The hyperfine ground state of a donor with 51 nuclei

A spin 1/2, S₁, has H = Σ A S₁·I (model values, MHz) with 1 × ⁷⁵As (I = 3/2, A = 50), 2 × ²⁹Si (I = 1/2, A = 15), 24 × ²⁹Si (I = 1/2, A = 8) and 24 × ²⁹Si (I = 1/2, A = 4). Bound the lowest energy E₀.

Bounds are rounded outwards (lower ones down, upper ones up), term by term in the sums for δ. Errors come from the printed bounds.

E₀ is at least the sum of the minima of H's parts, and for spins a ≤ b a dot product lies between −a(b+1) and ab. Nucleus by nucleus, E₀ ≥ −50×(1/2)×(3/2 + 1) − 2×15×(1/2)×(1/2 + 1) − 24×8×(1/2)×(1/2 + 1) − 24×4×(1/2)×(1/2 + 1) = −301.

Call the groups' total spins S₂ to S₅. A star of bonds has no sign problem, so by Perron–Frobenius the ground state has each at its largest size, K = 3/2 for S₂, 2×1/2 = 1 for S₃, 24×1/2 = 12 for S₄ and 24×1/2 = 12 for S₅. Lieb–Mattis gives its total spin, S = |3/2 + 1 + 12 + 12 − 1/2| = 26. The collinear state gives E₀ ≤ −(1/2)×(50×3/2 + 15×1 + 8×12 + 4×12) = −117, and group by group E₀ ≥ −50×(1/2)×(3/2 + 1) − 15×(1/2)×(1 + 1) − 8×(1/2)×(12 + 1) − 4×(1/2)×(12 + 1) = −155.5.

Slice the couplings into nested layers, each with one coupling to a sum of spins S(…):
  35 S₁·S₂ ≥ −35×(1/2)×(3/2 + 1) = −43.75
  7 S₁·S(2,3) ≥ −7×(1/2)×(5/2 + 1) = −12.25
  4 S₁·S(2,3,4) ≥ −4×(1/2)×(29/2 + 1) = −31
  4 S₁·S(2,3,4,5) ≥ −4×(1/2)×(53/2 + 1) = −55
So E₀ ≥ −142.

For spin 1/2 and A > 0 the ground state has every group up and the central spin down, mixed with single flip-flops. Its energy is −ΣAK/2 − δ, where the secular equation reads δ = Σ A²K/(2ΣAK + 2δ − A). Here 2ΣAK = 468 and A²K = 50²×3/2 = 3750, 15²×1 = 225, 8²×12 = 768, 4²×12 = 192. The right side falls with δ, so upper and lower bounds alternate, starting from half the largest A:
  δ ≤ 25 gives δ ≥ 3750/468 + 225/503 + 768/510 + 192/514 ≥ 8.01 + 0.44 + 1.5 + 0.37 = 10.32
  δ ≥ 10.32 gives δ ≤ 3750/438.64 + 225/473.64 + 768/480.64 + 192/484.64 ≤ 8.55 + 0.48 + 1.6 + 0.4 = 11.03
  δ ≤ 11.03 gives δ ≥ 3750/440.06 + 225/475.06 + 768/482.06 + 192/486.06 ≥ 8.521 + 0.473 + 1.593 + 0.395 = 10.982
  δ ≥ 10.982 gives δ ≤ 3750/439.964 + 225/474.964 + 768/481.964 + 192/485.964 ≤ 8.524 + 0.474 + 1.594 + 0.396 = 10.988
So E₀ ≥ −(468/4 + 10.988) = −127.988, and E₀ ≤ −127.982.

From above, couple spins of sizes a and b to c (a ⊗ b → c), step by step. In a coupled state Sᵢ acts as gᵢS(X) (projection theorem), with g = 1 at first. Joining X to Y adds the energy G times the product S(X)·S(Y), where G = Σ A gᵢgⱼ over the bonds between them:
  Align S(2,3,4) to 29/2: g = 2/29 for spin 1, 3/29 for spin 3/2 and 24/29 for spin 12.
  S₁ with S(2,3,4), 1/2 ⊗ 29/2 → 14: product (210 − 0.75 − 224.75)/2 = −7.75, G = 50×(3/29) + 15×(2/29) + 8×(24/29) = 372/29, energy −2883/29; g scales by (0.75 − 7.75)/210 = −1/30 and 31/30.
  S(1,2,3,4) with S₅, 14 ⊗ 12 → 26: product (702 − 210 − 156)/2 = 168, G = 4×(−1/30) = −2/15, energy −22.4.
So E₀ ≤ −2883/29 − 22.4 < −121.81, with S = 26.

Diagonalizing 5 states certifies −127.9856 ≤ E₀ ≤ −127.9855 MHz. Measured from the upper end, and relative to the 10.9855 that it gains below the collinear state, the errors are 1575% for nuclei, 250% for groups, 128% for layers, 0.023% for δ's lower bound on E₀ and 56% for the coupled state. At total Sᶻ = 26, ⟨Sᶻ⟩ ≈ −0.453 for S₁, 1.463 for S₂, 0.998 for S₃, 11.994 for S₄ and 11.998 for S₅.